Choosing moments to bound the energy of the complete graph on 5 sites in the Hubbard model

The five sites have one orbital each, and the 10 bonds are 1–2–3–4–5, 1–3, 1–4, 1–5, 2–4, 2–5 and 3–5. The Hamiltonian is H = −t Σ hᵢⱼ + U Σ nᵢ↑nᵢ↓, where hᵢⱼ = Σσ (c†ᵢσ cⱼσ + h.c.) hops along a bond. Here t = 1 and U = 3, so energies are in units of t.

E₀ is the lowest energy of this finite lattice model with five electrons. Which of nine families of constraints raise a lower bound on it most cheaply?

Bounds are rounded outwards (lower ones down, upper ones up, after a tiny safety margin that can shift even round values). Unless stated otherwise, gaps and percentages come from the printed numbers.

The one-electron levels are −4 and 1 (four times), so five free electrons leave an open shell, with three in the four orbitals at 1, at a total of −5.00. With the interaction, the best determinant found gives E₀ ≤ −2.9802, and a numerical eigenvector of spin 1/2 over 100 determinants gives E₀ ≤ −3.1765. Their difference, 0.1963, serves as the correlation energy.

A ground state chosen with total Sᶻ = ½ makes the matrix ⟨A†B⟩ positive semidefinite for A, B in any list of operators, and has ⟨A†(Σnᵢ − 5)⟩ = ⟨A†(Sᶻ − ½)⟩ = 0, so the least ⟨H⟩ under these conditions is a lower bound. The first list has 1, cᵢσ, nᵢ, nᵢ↑nᵢ↓, cᵢ↑cᵢ↓, the spins Sᵢ and their adjoints. Averaging over the 120 permutations of the sites that preserve H leaves 13 unknown moments, and the bound is −5.0001, which up to rounding is no better than dropping the interaction. No state has the optimal moments found. They make site 1 empty, single and double with probabilities p₀ = 0.000, p₁ = 1.000 and p₂ = 0.000, for which Cauchy–Schwarz limits √(⟨h₁₂⟩² + ⟨h₁₃⟩² + ⟨h₁₄⟩² + ⟨h₁₅⟩²) to √(8p₁)(√p₀ + √p₂) = 0.00, yet they have √(0.500² + 0.500² + 0.500² + 0.500²) = 1.00.

At site 1 the equations of motion are
  [c₁↑, H] = −c₂↑ − c₃↑ − c₄↑ − c₅↑ + 3n₁↓c₁↑,
  [n₁↓c₁↑, H] = 3n₁↓c₁↑ − (n₁↓c₂↑ − S⁻₁c₂↓ + c†₂↓c₁↑c₁↓) − (n₁↓c₃↑ − S⁻₁c₃↓ + c†₃↓c₁↑c₁↓) − (n₁↓c₄↑ − S⁻₁c₄↓ + c†₄↓c₁↑c₁↓) − (n₁↓c₅↑ − S⁻₁c₅↓ + c†₅↓c₁↑c₁↓).
They suggest some of these nine candidates, each taken together with adjoints, spin-rotated images and i ↔ j:
- Hubbard operators: nᵢ↓cᵢ↑ on the 5 sites
- hops: Σσ c†ᵢσ cⱼσ on the 10 bonds
- singlet pairs: cᵢ↑cⱼ↓ − cᵢ↓cⱼ↑ on the 10 bonds
- spin-dressed electrons: Sᶻᵢcⱼ↑ + S⁻ᵢcⱼ↓ on the 10 bonds
- charge-dressed electrons: nᵢcⱼ↑ on the 10 bonds
- spin-3/2 operators: S⁺ᵢcⱼ↓ on the 10 bonds
- three-site operators: the spin-½ parts of c†cc, one factor per site, on the 10 connected triples
- two-site density matrices: ρ ⪰ 0 on the 10 bonds
- stationarity conditions: ⟨[H, A†B]⟩ = 0, true of any eigenstate, for A and B of the form cᵢ↑ or nᵢ↓cᵢ↑

Each round tries every candidate left. The table gives the share of the remaining gap that it closes, and in brackets the moments that it adds. Of those that close at least 2% and a third of the round's largest share, the best per added moment is kept. A row ends when its family is kept. We stop after six rounds. Figures for sets whose bounds aren't printed use unrounded values.

candidate | round 1 | round 2 | round 3 | round 4 | round 5 | round 6
Hubbard operators | 57% (4)
hops | 26% (8) | 1% (6) | 0% (6) | 20% (3)
singlet pairs | 40% (4) | 25% (3) | 0% (3) | 0% (3) | 24% (0)
spin-dressed electrons | 0% (14) | 94% (11) | 87% (11)
charge-dressed electrons | 51% (14) | 16% (10) | 0% (10) | 12% (10) | 4% (9) | 1% (9)
spin-3/2 operators | 0% (20) | 0.2% (17) | 0% (17) | 29% (7) | 11% (7) | 9% (7)
three-site operators | 0% (25) | 0% (29) | 0% (29) | 17% (25) | 19% (22) | 55% (22)
two-site density matrices | 33% (4) | 51% (0)
stationarity conditions | 0% (2) | 0% (2) | 0% (2) | 0% (2) | 0% (1) | 0.1% (1)

round | added | moments | largest block | seconds for the kept set | E₀ ≥ | gap/correlation energy
1 | Hubbard operators | 17 | 5 | 0.03 | −3.9638 | 401%
2 | two-site density matrices | 17 | 5 | 0.04 | −3.5586 | 195%
3 | spin-dressed electrons | 28 | 9 | 0.06 | −3.2269 | 26%
4 | hops | 31 | 10 | 0.07 | −3.2169 | 21%
5 | singlet pairs | 31 | 10 | 0.1 | −3.2071 | 16%
6 | three-site operators | 53 | 24 | 0.2 | −3.1902 | 7.0%

The spin-dressed electrons work together with the Hubbard operators: they raise the bound by under 0.001 in round 1, but by 0.737 in round 2. Once the Hubbard operators are in, the gain from charge-dressed electrons falls from 0.929 to 0.128. Leaving one family out of the final set multiplies its gap by 8.1 (Hubbard operators), 1.00 (two-site density matrices), 28 (spin-dressed electrons), 1.97 (hops), 2.4 (singlet pairs) and 2.2 (three-site operators).

Here are some uncertified moments of the optima found, beside the symmetry-averaged trial state's. Some spin correlations are left out.

moment | round 1 | round 2 | round 6 | trial state
⟨n₁↑n₁↓⟩ | 0.057 | 0.080 | 0.088 | 0.089
⟨h₁₂⟩ | 0.482 | 0.476 | 0.451 | 0.452
⟨S₁·S₂⟩ | – | – | −0.117 | −0.117

With the multipliers checked in interval arithmetic, the families kept give −3.1902 ≤ E₀ ≤ −3.1765. For other values of U, here is the bracket with the first list and Hubbard operators, and the share of it that one more family closes.

U | −8 | −2 | 1 | 2 | 4 | 8 | 16
E₀ ≤ | −19.547 | −8.359 | −4.271 | −3.670 | −2.772 | −1.756 | −0.963
E₀ ≥ | −19.948 | −8.637 | −4.617 | −4.270 | −3.701 | −2.895 | −1.863
hops | 0% | 0% | 0% | 0% | 2% | 7% | 2%
singlet pairs | 0% | 0% | 18% | 22% | 29% | 38% | 36%
spin-dressed electrons | 25% | 31% | 91% | 92% | 95% | 97% | 98%
charge-dressed electrons | 65% | 80% | 22% | 19% | 16% | 19% | 17%
spin-3/2 operators | 81% | 96% | 1% | <0.1% | 2% | 7% | 9%
three-site operators | 0% | 0% | 0% | 0% | 0.5% | 5% | 3%
two-site density matrices | 81% | 96% | 48% | 48% | 55% | 65% | 71%
stationarity conditions | 0% | 0% | 0% | 0% | 0% | 0% | 0%